Two qubits with XX coupling, and one mode with transverse coupling

With Pauli matrices X, Y, Z and an untruncated oscillator a, in units of a's quantum,
H = 1.5(Z₁ + Z₂) + 0.25X₁X₂ + a†a + 0.6(X₁ + X₂)(a + a†).
Bound the ground energy E from below, by sums of squares and by constraints on the ground state's moments.

Bounds are rounded outwards (lower ones down, upper ones up). Gaps and percentages come from the printed numbers, unless stated otherwise.

H is real and commutes with Z₁Z₂(−1)^(a†a) and the relabelling (2 → 1, 1 → 2). A Ritz state with up to 10 quanta gives E ≤ −3.20933568, which is S ≈ 0.199 below the uncoupled level at −3.010. Dropping the square A†A with A = 0.6(X₁ + X₂) + a leaves −0.72 + 1.5(Z₁ + Z₂) − 0.47X₁X₂, so E ≥ −3.7566, a gap of 2.8 S.

Any other squares A†A may be dropped too, if what remains acts on the qubits alone. Letting A combine a, a† and qubit operators of the same symmetry gives −3.2173, closing 99% of that gap. Further terms in A, the best pair first, with the runners-up in brackets:
X₁X₂a and X₁X₂a†: −3.21002, 99.9% closed (in their place, the pair with Z₁Z₂a would reach about −3.21108 and that with Y₁Y₂a −3.21217).

Pruned and rounded, such a certificate is H = R + Σ Qᵢⱼvᵢ†vⱼ, with Q positive semidefinite and given by its lower triangle:
v = (X₁ + X₂, i(Y₁ + Y₂), a, a†),
Q = [0.49; −0.4, 0.35; 0.38, −0.21, 0.84; 0.22, −0.21, 0, 0.16].
Expanding reproduces H's terms with oscillators, here up to adjoints and relabelling:
X₁a: 0.38 + 0.22 = 0.6
a†a: 0.84 + 0.16 = 1
iY₁a: 0.21 − 0.21 = 0
What remains is R = −1.84 + 0.7(Z₁ + Z₂) − 0.73X₁X₂ − 0.7Y₁Y₂, whose lowest eigenvalue gives E ≥ −3.27. This short version closes 89% of the first gap.

Allowing every A that is linear in the oscillator is the same as minimizing ⟨H⟩ over moments of degree 2 with all ⟨A†A⟩ ≥ 0, and gives −3.209426. An eigenstate also has ⟨[H, O]⟩ = 0, which that optimum violates. For example, with shares from unrounded bounds:
[H, X₁a] = −0.6 − 0.6X₁X₂ − X₁a + 3iY₁a has the mean 6.2e-4. Imposed alone, it closes under 1% of what is left.
[H, X₁X₂a²] = −1.2(X₁a + X₂a) − 2X₁X₂a² + 3i(X₁Y₂a² + Y₁X₂a²) has the mean −0.0014. Imposed alone, it closes under 1% of what is left.
[H, iY₁Z₂a] = 0.6(Y₁Y₂ − Z₁Z₂) + 3X₁Z₂a − iY₁Z₂a + 1.2(Y₁Y₂a² + Y₁Y₂a†a − Z₁Z₂a² − Z₁Z₂a†a) has the mean 6.1e-4. Imposed alone, it closes under 1% of what is left.
A ground state has ⟨O†[H, O]⟩ ≥ 0 as well, since O cannot lower its energy. One case limits the fourth moment:
O = a²: ⟨1.2(X₁a†²a + X₂a†²a) + 2a†²a²⟩ ≤ 0.

In the table O runs over the products whose commutator fits the degree, and ⟨Oᵢ†[H, Oⱼ]⟩ is a positive matrix. A row keeps the bound from a subset of its constraints if that came out higher.
constraints | moments | lower bound | gap/S | time
degree 2: squares | 19 | −3.209426 | 4.5e-4 | 10 ms
and [H, O] | 19 | −3.209372 | 1.8e-4 | 10 ms
and O†[H, O] | 19 | −3.209372 | 1.8e-4 | 40 ms
degree 4: squares alone | 44 | −3.209426 | 4.5e-4 | 30 ms
and O†[H, O] for O = a² | 44 | −3.209354 | 9.2e-5 | 30 ms
and [H, O] | 44 | −3.2093436 | 4.0e-5 | 30 ms
and O†[H, O] | 44 | −3.20933571* | 1.5e-7 | 80 ms
*Proved, but the solver was too inaccurate to tell whether these constraints give more.
Squares of degree 4 alone gain nothing, as their quartic terms cannot cancel. The solver's residuals are bounded with the ground state's ‖aᵏψ‖ ≤ 1.2ᵏ, which follows from taking those powers for O. Maximizing ⟨H⟩ under the last row's constraints gives E ≤ −3.2093356 with no trial state.

With ⟨H⟩ held below the Ritz bound, the sixth row encloses these moments of the equal mixture of ground states:
moment | first row's optimum (uncertified) | proved
⟨Z₁⟩ | −0.939 | [−0.9389, −0.9388]
⟨X₁X₂⟩ | 0.058 | [0.0582, 0.0584]
⟨X₁a⟩ | −0.220 | [−0.2201, −0.2200]
⟨a²⟩ | 0.265 | [0.2640, 0.2641]
⟨a†a⟩ | 0.121 | [0.1207, 0.1208]